Is there a gap in a four-state chain with the moves 03 ↔ 12 ↔ 21 and 23 ↔ 32?

Each site of an infinite chain has the states |0⟩, |1⟩, |2⟩, |3⟩, and H = Σhᵢ, where hᵢ acts on 2 consecutive sites as 3P₁ + P₂, with orthogonal projectors on
P₁: 2|03⟩ + |12⟩ − |21⟩
P₂: 3|23⟩ − |32⟩
Bound Δ, the infimum of the positive spectrum over all finite defects and domain walls between zero-energy states.

All bounds are rounded outwards (lower ones down, upper ones up). The percentage after “at least” comes from the printed bounds, and is rounded down.

The moves conserve the counts N(1) − N(2) and N(1) + N(3). Up to period 3, the repeating patterns on which no term acts are 0, 1, 2, 3, 01, 02, 13, 001, 002, 011, 013, 022, 113 and 133.

Upper bounds. H maps a finite defect in such patterns only to other shapes and positions of it, and any positive level among these is at least Δ (z is the Bloch phase per step, tried at ±1). A search of hundreds of defects for low levels gave these examples:
- …000 3 000…, …000 12 000… and …000 21 000… form a closed class, which stays in place. On it 2H = [[4,2,−2], [2,1,−1], [−2,−1,1]]. Here there are 2 zero modes, and the next level is 3.
- …111 2 111… and …111 03 111… form a closed class, which travels in steps of 1. On it 2H = [[2−z−z⁻¹,2−2z⁻¹], [2−2z,4]]. At z = 1 there is 1 zero mode, and the next level is 2.
- …222 3 222… only hops, in steps of 1. On it 10H = 10 − 3z − 3z⁻¹. At z = 1 this is 2/5.

On 3 sites, h₁+h₂ splits the strings on which it acts into connected classes:
003 012 021 (and 1 more with this spectrum): [[4,2,−2], [2,1,−1], [−2,−1,1]]/2, eigenvalues 0 (×2), 3
023 032 122 203 212 221: [[9,−3,0,0,0,0], [−3,21,10,0,−10,0], [0,10,5,0,−5,0], [0,0,0,20,10,−10], [0,−10,−5,10,10,−5], [0,0,0,−10,−5,5]]/10, characteristic polynomial x³(20x³ − 140x² + 291x − 163), eigenvalues 0 (×3), 0.899, 2.56, 3.54
031 103 112 121 211: [[4,0,0,2,−2], [0,4,2,−2,0], [0,2,1,−1,0], [2,−2,−1,2,−1], [−2,0,0,−1,1]]/2, eigenvalues 0 (×3), 5/2, 7/2
033 123 132 213: [[20,10,0,−10], [10,14,−3,−5], [0,−3,1,0], [−10,−5,0,5]]/10, characteristic polynomial x²(20x² − 80x + 51), eigenvalues 0 (×2), (20 − √145)/10, (20 + √145)/10
223 232 322 (and 1 more with this spectrum): [[9,−3,0], [−3,10,−3], [0,−3,1]]/10, eigenvalues 0, 7/10, 13/10
230 320: [[9,−3], [−3,1]]/10, eigenvalues 0, 1
231 303 312 321: [[9,0,0,−3], [0,20,10,−10], [0,10,5,−5], [−3,−10,−5,6]]/10, characteristic polynomial x²(20x² − 80x + 59), eigenvalues 0 (×2), (20 − √105)/10, (20 + √105)/10

Lower bounds. Let εₘ be the least nonzero level of m consecutive terms with open ends. Terms more than 1 apart commute, so their products are ≥ 0, and ‖h‖ ≤ 3. Squaring the block and adding its translates, as Knabe did, then gives Δ ≥ (mεₘ − 3)/(m − 1), which no length below makes positive. Gosset and Mozgunov's weights j(m + 1 − j) on the terms give (28/27)(ε₆ − 9/28) at m = 6. A semidefinite program also finds a γ for which H² − γH splits into positive m-term pieces and positive distant products, so Δ ≥ γ.
m | largest matrix | εₘ ≥ | in the class of | Gosset–Mozgunov | unknowns in the program | γ | seconds
2 | 6 | 7/10 | 223 | none | 2 | 0.399999 | 0.03
3 | 15 | 0.5757 | 2223 | none | – | not run | 0.03
4 | 35 | 0.5145 | 22223 | none | – | not run | 0.08
5 | 84 | 0.4789 | 033333 | 0.0550 | – | not run | 0.3
6 | 210 | 0.4574 | 0333333 | 0.141 | – | not run | 1

A short certificate, checked exactly, is M = {h₁,h₂} + ΣᵢΣ_P aᵢ(P) g(P) Pᵢ ≥ 0, where h = Σg(P) P:
projector | g | a₁, a₂ | g − Σa
P₁ | 3 | 3/2, 11/10 | 2/5
P₂ | 1 | 3/10, 3/10 | 2/5
The anticommutators have total weight 1 at distance 1, as in H², and farther terms commute and have products ≥ 0. So the translates of M add up to at most H² − (2/5)H, and Δ ≥ 2/5. On each class of connected states on which a term acts, M is
003 012 021: [[44,22,−22], [22,11,−11], [−22,−11,11]]/20, eigenvalues 0 (×2), 33/10
023 032 122 203 212 221: [[27,−69,−30,0,30,0], [−69,343,160,−100,−210,50], [−30,160,75,−50,−100,25], [0,−100,−50,220,160,−110], [30,−210,−100,160,180,−80], [0,50,25,−110,−80,55]]/100, characteristic polynomial x³(100x³ − 900x² + 1551x − 163), eigenvalues 0 (×3), 0.112, 2.16, 6.73
030 120 210: [[12,6,−6], [6,3,−3], [−6,−3,3]]/4, eigenvalues 0 (×2), 9/2
031 103 112 121 211: [[60,−20,−10,40,−30], [−20,44,22,−32,10], [−10,22,11,−16,5], [40,−32,−16,36,−20], [−30,10,5,−20,15]]/20, characteristic polynomial x³(20x² − 166x + 245), eigenvalues 0 (×3), (83 − 3√221)/20, (83 + 3√221)/20
033 123 132 213: [[300,240,−30,−150], [240,192,−24,−120], [−30,−24,3,15], [−150,−120,15,75]]/100, eigenvalues 0 (×3), 57/10
223 232 322 (and 1 more with this spectrum): [[27,−36,9], [−36,48,−12], [9,−12,3]]/100, eigenvalues 0 (×2), 39/50
230 320: [[27,−9], [−9,3]]/100, eigenvalues 0, 3/10
231 303 312 321: [[27,30,15,−24], [30,220,110,−120], [15,110,55,−60], [−24,−120,−60,68]]/100, characteristic polynomial x²(500x² − 1850x + 413), eigenvalues 0 (×2), 0.239, 3.46

The certificate meets the last defect's level, so Δ = 2/5 exactly. The level ε₆ exceeds Δ by at least 14%.